Nucleation of superconductivity at a surface in a uniform magnetic field

The linearized Ginzburg–Landau operator H = −∂²/∂x² + (−i∂/∂y − A(x))² acts in the continuum half-plane, with ∂ψ/∂x = 0.1ψ at x = 0. The field B = A′ is 1 for x > 0, and A(0) = 0. Enclose E, the bottom of the spectrum.

Bounds are rounded outwards (lower ones down, upper ones up), and the least values of G and the parabolas' minima are rounded down. Gaps come from the printed numbers.

Here A = x. For ψ = e^(iky)f(x), the potential for f is (A − k)², with lowest level E(k).

From above, take f = 15 − 2x − x² on 0 < x < 3, and 0 elsewhere.
x | ∫f² | ∫f′² | ∫Af² | ∫A²f²
0 to 3 | 1503/5 | 84 | 2619/10 | 12069/35
The best k is ⟨A⟩ ≈ 0.87126, with energy 0.2794 + 1.1471 − 0.7591 + 0.0749 (the last from the boundary), so E ≤ 0.743.

At k = 0.8, for any continuous F, expanding ∫(f′ + Ff)² ≥ 0 bounds E(k) by the least of G = F′ − F² + (A − 0.8)².
x | F | G | least
0 to 0.25 | −0.1 + 0.28x | 0.91 − 1.544x + 0.9216x² | 0.581
0.25 to 0.5 | −0.15 + 0.48x | 1.0975 − 1.456x + 0.7696x² | 0.561
0.5 to 0.75 | −0.23 + 0.64x | 1.2271 − 1.3056x + 0.5904x² | 0.580
0.75 to 1 | −0.29 + 0.72x | 1.2759 − 1.1824x + 0.4816x² | 0.575
1 to 1.25 | −0.33 + 0.76x | 1.2911 − 1.0984x + 0.4224x² | 0.578
1.25 to 1.5 | −0.33 + 0.76x | 1.2911 − 1.0984x + 0.4224x² | 0.577
1.5 to 1.75 | −0.33 + 0.76x | 1.2911 − 1.0984x + 0.4224x² | 0.593
1.75 to 2 | −0.19 + 0.68x | 1.2839 − 1.3416x + 0.5376x² | 0.582
above 2 | −0.83 + x | 0.9511 + 0.06x | 1.071
The boundary term has the right sign, as F(0) = −0.1 ≥ −0.1, so E(0.8) ≥ 0.561, against an uncertified estimate of 0.661.

Outside −2.5 ≤ k ≤ 2.5, |A − k| ≥ 2.5 at x = 0. Any zero of A − k then has 2.5 magnetic lengths of uniform field on each side. Cut out with Neumann ends, that oscillator starts above 0.98|B|, and the potential is higher everywhere else, so E(k) ≥ 0.98. In between, E(k) − k² is a minimum of functions linear in k, so it's concave and lies above its chords. Fine step potentials bound E(k) at each node:
k | E(k) ≥ | parabola below E back to the last node (rounded) | its minimum
−2.5 | 9.639 | – | –
0.3 | 0.830 | k² − 0.9461k + 1.0238 | 0.830 at 0.3
0.7 | 0.669 | k² − 1.4025k + 1.1608 | 0.669 at 0.7
0.8 | 0.661 | k² − 1.5800k + 1.2850 | 0.660 at 0.79
0.86 | 0.661 | k² − 1.6600k + 1.3490 | 0.660 at 0.830
1 | 0.677 | k² − 1.7457k + 1.4227 | 0.660 at 0.87
1.1 | 0.698 | k² − 1.8900k + 1.5670 | 0.677 at 1
1.6 | 0.860 | k² − 2.3760k + 2.1016 | 0.690 at 1.19
2.5 | 0.994 | k² − 3.95111k + 4.62178 | 0.718 at 1.98
The weakest stretch, 0.8 to 0.86, gives E ≥ 0.660.

Finite elements at k = 0.819 give E ≤ 0.661164. Adding nodes where the bound is weakest, with each E(k) bounded to five places:
nodes | weakest k | lower | gap/max abs(B) | seconds
2 | 0.86 | −1.7 | 2.4 | 0.5
4 | 0.53 | 0.45 | 0.21 | 0.9
7 | 1.15 | 0.6558 | 0.0054 | 1
11 | 0.81 | 0.661075 | 8.9e-5 | 2
With 11 nodes, the parabolas stay above the unrounded upper bound outside [0.8, 0.86], so any minimizing k lies there.

At k = 0.819, ⟨x⟩ ≈ 0.82, ⟨(A − k)²⟩ ≈ 0.314 and E″ ≈ 1.1 (uncertified). The band dips at least 0.338 below the bulk Landau level 1. The commutator bound H ≥ B ≥ 1 is false here, as it omits a boundary term.